A ladder of bounds on the lowest ¹A₁, ³A₁ and ³E levels of LiH₅⁶⁺ (regular octahedron, R = 1 bohr)

Two electrons move in the continuum around fixed nuclei: Li and H(1) are the poles of a regular octahedron with every edge R, and H(2), H(3), H(4) and H(5) go round its equator, where R = 1. In atomic units Ĥ = h₁ + h₂ + 1/r₁₂, with h = −∇²/2 − 3/r_Li − 1/r_H(1) − 1/r_H(2) − 1/r_H(3) − 1/r_H(4) − 1/r_H(5). Energies omit the nuclear repulsion, 8·1/1 + 4·3/1 + 2·1/1.414 + 3/1.414 ≈ 23.536. The point group is C4v, with Li at (0, 0, 0.53), H(1) at (0, 0, −0.88) and H(2) at (0.71, 0, −0.18) and the others placed by symmetry. In each of the sectors ¹A₁ (totally symmetric), ³A₁ and ³E (transforming like x), the levels are E₀ ≤ E₁ ≤ …, with each multiplet counted once. Enclose E₀.

Bounds are rounded outwards (lower ones and ρ down, upper ones up). Percentage gaps come from the printed numbers.

The simplest bound unites the centres. With the hydrogen-like g_A = −∇²/2 − 8/r_A, h = (3/8)g_Li + (1/8)g_H(1) + (1/8)g_H(2) + (1/8)g_H(3) + (1/8)g_H(4) + (1/8)g_H(5), so dropping the repulsion and filling each g's shells gives at least −64 for singlets (1s²) and −40 for triplets (1s 2s). The states of h below −1.55 are counted by the eigenvalues above 1 of its Birman–Schwinger kernel. Expanding that in 1710 Sturmians, with a bound on the rest, shows that eigenvalue number 30 is at most 0.943, so there are only 29: 9×a₁ + 7×e + 3×b₁ + 3×b₂. Gaussian orbitals |i⟩ approximate those, and 3×a₁ + b₁ + e + b₂ more allow for correlation. Bounds on their residuals prove h ≥ Σ eᵢ|i⟩⟨i| − 1.55(1 − P), where P projects on all 36. These are the main ones used below, with their radius about the centre of charge, their mean inverse distance from each kind of centre (which shows where they sit) and their e:

orbital | √⟨r²⟩ | ⟨1/r_Li⟩ | ⟨1/r_H(1)⟩ | ⟨1/r_H(2)⟩ | e
1a₁ | 0.688 | 2.79 | 0.82 | 1.11 | −9.445
2a₁ | 0.929 | 1.45 | 1.39 | 1.13 | −6.467
1e | 1.05 | 1.05 | 0.85 | 1.13 | −5.495
3a₁ | 1.56 | 0.99 | 0.59 | 0.72 | −4.008
4a₁ | 1.4 | 0.91 | 1.31 | 0.84 | −3.826
2e | 1.5 | 0.83 | 0.74 | 0.74 | −3.359
5a₁ | 2.0 | 0.71 | 0.66 | 0.59 | −2.989
3e | 2.2 | 0.58 | 0.51 | 0.59 | −2.738

¹A₁ has 12·13/2 (a₁⊗a₁) + 8·9/2 (e⊗e) + 4·5/2 (b₁⊗b₁) + 4·5/2 (b₂⊗b₂) = 134 configurations. ³A₁ has 12·11/2 (a₁⊗a₁) + 8·7/2 (e⊗e) + 4·3/2 (b₁⊗b₁) + 4·3/2 (b₂⊗b₂) = 106 configurations. ³E has 12·8 (a₁⊗e) + 8·4 (e⊗b₁) + 8·4 (e⊗b₂) = 160 configurations. Without repulsion a configuration has its bare energy, the sum of its e. A state with an electron outside P is only known to lie above −9.445 − 1.55 = −10.995, a ceiling on every bound from these orbitals. Bazley's projection restores part of the repulsion: by Cauchy–Schwarz, 1/r₁₂ is at least the operator that is (Q r₁₂ Q)⁻¹ on a set Q of configurations and 0 elsewhere, so that replacement lowers every level.

Alone in Q, a configuration is lifted by 1/⟨r₁₂⟩, which is less than its true ⟨1/r₁₂⟩, while the others stay at their bare energies. The lowest few are:

sector | configuration | bare | ⟨r₁₂⟩ | bare + 1/⟨r₁₂⟩ | ⟨1/r₁₂⟩
¹A₁ | (1a₁)² | −9.445 − 9.445 = −18.890 | 0.7578 | −17.57 | 1.78
¹A₁ | 1a₁ 2a₁ | −9.445 − 6.467 = −15.912 | 1.011 | −14.92 | 1.40
¹A₁ | 1a₁ 3a₁ | −9.445 − 4.008 = −13.453 | 1.456 | −12.77 | 0.953
¹A₁ | 1a₁ 4a₁ | −9.445 − 3.826 = −13.271 | 1.517 | −12.61 | 0.903
³A₁ | 1a₁ 2a₁ | −9.445 − 6.467 = −15.912 | 1.245 | −15.11 | 0.918
³A₁ | 1a₁ 3a₁ | −9.445 − 4.008 = −13.453 | 1.505 | −12.79 | 0.776
³A₁ | 1a₁ 4a₁ | −9.445 − 3.826 = −13.271 | 1.549 | −12.63 | 0.774
³A₁ | 1a₁ 5a₁ | −9.445 − 2.989 = −12.434 | 1.988 | −11.93 | 0.604
³E | 1a₁ 1e | −9.445 − 5.495 = −14.940 | 1.250 | −14.14 | 0.922
³E | 1a₁ 2e | −9.445 − 3.359 = −12.804 | 1.566 | −12.17 | 0.758
³E | 1a₁ 3e | −9.445 − 2.738 = −12.183 | 2.170 | −11.72 | 0.555
³E | 2a₁ 1e | −6.467 − 5.495 = −11.962 | 1.376 | −11.24 | 0.837

With Q made of all configurations of the lowest orbitals (45 s in all), each sector's first two levels are bounded as follows:

orbitals | size of Q in ¹A₁ | E₀ ≥ | E₁ ≥ | size of Q in ³A₁ | E₀ ≥ | E₁ ≥ | size of Q in ³E | E₀ ≥ | E₁ ≥
1 | 1 | −17.571 | −15.912 | 0 | −15.912 | −13.453 | 0 | −14.940 | −12.804
2 | 3 | −17.521 | −14.859 | 1 | −15.109 | −13.453 | 0 | −14.940 | −12.804
4 | 4 | −17.505 | −14.852 | 1 | −15.109 | −13.453 | 2 | −14.139 | −12.804
5 | 7 | −17.473 | −14.847 | 3 | −15.099 | −13.271 | 3 | −14.127 | −12.804
7 | 12 | −17.467 | −14.809 | 6 | −15.081 | −12.785 | 5 | −14.125 | −12.804
11 | 20 | −17.457 | −14.782 | 11 | −15.069 | −12.780 | 14 | −14.113 | −12.183
16 | 44 | −17.443 | −14.770 | 31 | −15.063 | −12.755 | 30 | −14.096 | −12.154
29 | 85 | −17.437 | −14.761 | 63 | −15.059 | −12.752 | 105 | −14.088 | −12.129
32 | 110 | −17.405 | −14.744 | 85 | −15.047 | −12.733 | 126 | −14.082 | −12.128
36 | 134 | −17.360 | −14.682 | 106 | −15.033 | −12.725 | 160 | −14.073 | −12.105

For a normalized ψ of K symmetrized correlated Gaussians, λ = ⟨Ĥ⟩ is an upper bound and r = (Ĥ − λ)ψ is the residual. If λ < ρ ≤ E₁, then (Ĥ − E₀)(Ĥ − ρ) ≥ 0, which gives Temple's E₀ ≥ λ − ‖r‖²/(ρ − λ). Even with half its kinetic energy, h is certified to stay above −14.8. So with T the electrons' kinetic energy and any s > 0, Ĥ + c ≥ (T + s)/2 for c = 29.6 + s/2. Dividing the product by Ĥ + c discounts the residual's short wavelengths, and gives the weighted bound E₀ ≥ λ − μ(ρ + c)/(ρ − λ) for a certified μ ≥ 2⟨r|(T + s)⁻¹|r⟩. Both norms are rounded up far enough to cover the rounding of λ.

¹A₁ has ρ = −14.682, s = 5 and c = 32.1:

K | λ | ‖r‖² | μ | Temple's bound | weighted bound | seconds
2 | −17.044 | 32.5 | 0.413 | −30.9 | −20.090 | 0.09
4 | −17.170 | 22.6 | 0.152 | −26.26 | −18.235 | 0.2
8 | −17.226 | 10.7 | 0.0475 | −21.44 | −17.552 | 0.5
16 | −17.2453 | 6.25 | 0.0102 | −19.69 | −17.3147 | 1.4
32 | −17.24917 | 3.19 | 0.00147 | −18.50 | −17.25915 | 5.3
64 | −17.24967 | 1.24 | 0.000193 | −17.733 | −17.25098 | 19
128 | −17.249736 | 0.562 | 2.01×10⁻⁵ | −17.469 | −17.249873 | 70

In the last row ρ − λ = 2.567736, so the weighted bound subtracts 2.01×10⁻⁵·17.418/2.567736 ≤ 0.000137.

³A₁ has ρ = −12.725, s = 5 and c = 32.1:

K | λ | ‖r‖² | μ | Temple's bound | weighted bound | seconds
2 | −14.797 | 28.1 | 0.400 | −28.4 | −18.538 | 0.07
4 | −14.912 | 19.3 | 0.155 | −23.74 | −16.286 | 0.2
8 | −14.986 | 12.4 | 0.0573 | −20.48 | −15.478 | 0.5
16 | −15.008 | 7.96 | 0.0150 | −18.50 | −15.136 | 1.4
32 | −15.0140 | 3.79 | 0.00279 | −16.67 | −15.0377 | 4.3
64 | −15.01496 | 1.32 | 0.000298 | −15.592 | −15.01749 | 17
128 | −15.015065 | 0.525 | 3.01×10⁻⁵ | −15.245 | −15.015320 | 78

In the last row ρ − λ = 2.290065, so the weighted bound subtracts 3.01×10⁻⁵·19.375/2.290065 ≤ 0.000255.

³E has ρ = −12.105, s = 5 and c = 32.1:

K | λ | ‖r‖² | μ | Temple's bound | weighted bound | seconds
2 | −13.832 | 20.9 | 0.362 | −26.0 | −18.024 | 0.09
4 | −13.972 | 14.8 | 0.129 | −21.90 | −15.354 | 0.2
8 | −14.017 | 9.30 | 0.0468 | −18.89 | −14.507 | 0.5
16 | −14.036 | 5.48 | 0.0129 | −16.88 | −14.170 | 1.5
32 | −14.0410 | 2.86 | 0.00283 | −15.52 | −14.0703 | 4.2
64 | −14.04205 | 1.44 | 0.000424 | −14.786 | −14.04643 | 13
128 | −14.042195 | 0.583 | 8.22×10⁻⁵ | −14.344 | −14.043044 | 41

In the last row ρ − λ = 1.937195, so the weighted bound subtracts 8.22×10⁻⁵·19.995/1.937195 ≤ 0.000849.

Here are the lower bounds together. In brackets is each one's gap to the best upper bound, relative to the ionization energy (the ion's ground energy, from a separate trial function, less this level's upper bound: −9.443 + 17.249 = 7.806 for ¹A₁, −9.443 + 15.015 = 5.572 for ³A₁, −9.443 + 14.042 = 4.599 for ³E).

method | ¹A₁ | ³A₁ | ³E
united centres | −64 (599%) | −40 (448%) | −40 (564%)
bare | −18.890 (21%) | −15.912 (16%) | −14.940 (20%)
Bazley, one configuration | −17.571 (4.1%) | −15.109 (1.7%) | −14.140 (2.1%)
Bazley, 36 orbitals | −17.360 (1.4%) | −15.033 (0.32%) | −14.073 (0.67%)
Temple | −17.469 (2.8%) | −15.245 (4.1%) | −14.344 (6.6%)
weighted | −17.249873 (0.0018%) | −15.015320 (0.0046%) | −14.043044 (0.018%)
E₀ ∈ | [−17.249873, −17.249736] | [−15.015320, −15.015065] | [−14.043044, −14.042195]

³A₁ − ¹A₁ is in [2.234416, 2.234808], and the first row whose bound on ³A₁ proves that order is "bare". ³E − ¹A₁ is in [3.206692, 3.207678], and the first row whose bound on ³E proves that order is "bare". Adding at least 23.535 for the centres puts ¹A₁ above 6.285, at least 13.507 above separated ground-state Li⁺ + H⁺ + H⁺ + H⁺ + H⁺ + H⁺ (at most −(3 − 5/16)² ≤ −7.222, by a screened 1s² trial function). Adding at least 23.535 for the centres puts ³A₁ above 8.519, at least 13.519 above separated ground-state Li²⁺ + H + H⁺ + H⁺ + H⁺ + H⁺ (−9/2 − 1/2 = −5). The lowest triplet is ³A₁, as the same methods give ³E ≥ −14.043044, ³B₁ ≥ −12.191, ³B₂ ≥ −11.969 and at least −10.995 in every other sector. The last trial functions have these means, which are not bounds (Σ runs over the electrons, and equivalent centres are averaged):

state | kinetic energy | r₁₂ | 1/r₁₂ | Σ1/r_Li | Σ1/r_H(1) | Σ1/r_H(2)
¹A₁ | 7.041 | 0.872 | 1.504 | 5.012 | 1.728 | 2.258
³A₁ | 7.632 | 1.30 | 0.872 | 4.145 | 2.243 | 2.210
³E | 6.765 | 1.32 | 0.869 | 3.726 | 1.671 | 2.207